Partition function of an Ising antiferromagnet on a Möbius ladder of 4 rungs

Spins σ = ±1 on sites a to h have H = −ΣJσσ′ over 12 bonds.
J = −1: ab, ae, ah, bf, cg, de, dh, ef
J = −2: bc, cd, fg, gh
Bound ln Z at kT = 3.

Bounds are rounded outwards (lower ones down, upper ones up), and the gaps between them come from the printed numbers.

As a trial state, keep only the tree ah, bc, cd, cg, de, fg, gh. Correlations multiply along it, with t₁ = tanh(1/3) = 0.3215 and t₂ = tanh(2/3) = 0.5828, so the other bonds' J⟨σσ⟩ are: ab via hgc, −t₁²t₂²; ae via hgcd, t₁³t₂²; bf via cg, t₁t₂²; dh via cg, t₁t₂²; ef via dcg, −t₁²t₂². Gibbs–Bogoliubov adds (2t₁t₂² − 2t₁²t₂² + t₁³t₂²)/T to 8 ln 2 + 3 ln cosh(1/3) + 4 ln cosh(2/3), so ln Z ≥ 6.591. Retuning the tree's correlations gives 6.611, with cg moving most, to −0.49.

If a random tree contains each bond with probability ρ, then H is the mean of tree models with couplings J/ρ, and convexity bounds ln Z from above. With the two trees
ae, ah, bc, bf, cd, cg, dh
ab, bc, cd, de, ef, fg, gh
equally likely, ln Z ≤ 8 ln 2 + 6 ln cosh(2/3) + ln cosh(4/3) ≤ 7.498. Weighting all spanning trees by Π|J| makes ρ = |J| times the effective resistance: 5/11 on cg; 49/99 on bf, dh; 107/198 on ab, ah, de, ef; 5/9 on ae; 281/396 on bc, cd, fg, gh. That gives 7.452.

Any n sites can hold Σρ ≤ n − 1, and within that limit the best ρ evens out |J|/ρ. The densest part is the whole graph, with Σ|J| = 16 for seven tree bonds. So ln Z ≤ 8 ln 2 + 7 ln cosh(16/21) ≤ 7.407, whatever the signs.

Splitting Z by the relative signs of some spins merges them into one, which feels the sum of their fields. Each line bounds one branch's ln Z with its own best ρ, after any constant ΣJσσ′/T among the merged spins.
b = g: field −a − 3c − 3f − 2h; 7 ln 2 + 2 ln cosh(1) + 4 ln cosh(5/6) ≤ 6.9724
b = −g: field −a − c + f + 2h; 7 ln 2 + 6 ln cosh(2/3) ≤ 6.0970
b = g = h: field −2a − 3c − d − 3f; −2/3 + 6 ln 2 + 3 ln cosh(1) + 2 ln cosh(5/6) ≤ 5.420
b = g = −h: field −3c + d − 3f; 2/3 + 6 ln 2 + 3 ln cosh(1) + ln cosh(2/3) + ln cosh(1/3) ≤ 6.389
b = −g = h: field −2a − c − d + f; 2/3 + 6 ln 2 + 5 ln cosh(2/3) ≤ 5.863
b = −g = −h: field −c + d + f; −2/3 + 6 ln 2 + 2 ln cosh(2/3) + 2 ln cosh(1/2) + ln cosh(1/3) ≤ 4.202
b = g = h = e: field −3a − 3c − 2d − 4f; −2/3 + 5 ln 2 + ln cosh(4/3) + 2 ln cosh(7/6) + ln cosh(1) ≤ 5.073
b = g = h = −e: field −a − 3c − 2f; −2/3 + 5 ln 2 + ln cosh(1) + 2 ln cosh(2/3) + ln cosh(1/3) ≤ 3.703
b = g = −h = e: field −a − 3c − 4f; 2/3 + 5 ln 2 + ln cosh(4/3) + ln cosh(1) + ln cosh(2/3) + ln cosh(1/3) ≤ 5.536
b = g = −h = −e: field a − 3c + 2d − 2f; 2/3 + 5 ln 2 + 2 ln cosh(7/6) + ln cosh(2/3) + ln cosh(1/3) ≤ 5.527
b = −g = h = e: field −3a − c − 2d; 2/3 + 5 ln 2 + ln cosh(1) + 2 ln cosh(5/6) ≤ 5.193
b = −g = h = −e: field −a − c + 2f; 2/3 + 5 ln 2 + 2 ln cosh(2/3) + 2 ln cosh(1/3) ≤ 4.657
b = −g = −h = e: field −a − c; −2/3 + 5 ln 2 + ln cosh(2/3) + 2 ln cosh(1/3) ≤ 3.116
b = −g = −h = −e: field a − c + 2d + 2f; −2/3 + 5 ln 2 + 2 ln cosh(5/6) + ln cosh(2/3) + ln cosh(1/3) ≤ 3.688
The table sums Z over these branches and those of further splits, giving each its own retuned tree for the lower bound. The spins are picked greedily for the upper bound, in an untimed search. Gaps are relative to ln Z − 8 ln 2, which by enumeration is 1.284.
spins merged | ln Z ≥ | ln Z ≤ | gap | time
bg | 6.707 | 7.321 | 48% | 0.07 s
bgh | 6.756 | 7.123 | 29% | 0.1 s
bghe | 6.808 | 6.960 | 12% | 0.08 s
bghec | 6.828 | 6.829 | 0.078% | 0.02 s

Of four rings of 4 bonds, none is frustrated; of eight rings of 5 bonds, all are frustrated. Enumeration gives the levels −12 (×4), −10 (×4), −8 (×14), −6 (×24), … and ln Z = 6.829. Bethe's choice ρ = 1 gives 6.812, which the bounds already show to be too low. At other temperatures, without branching, ln Z is bounded as follows.
T | tree ≥ | exact | reweighted ≤
12 | 5.61 | 5.63 | 5.68
6 | 5.81 | 5.88 | 6.05
3/2 | 9.71 | 9.89 | 11.69
3/4 | 17.45 | 17.47 | 22.05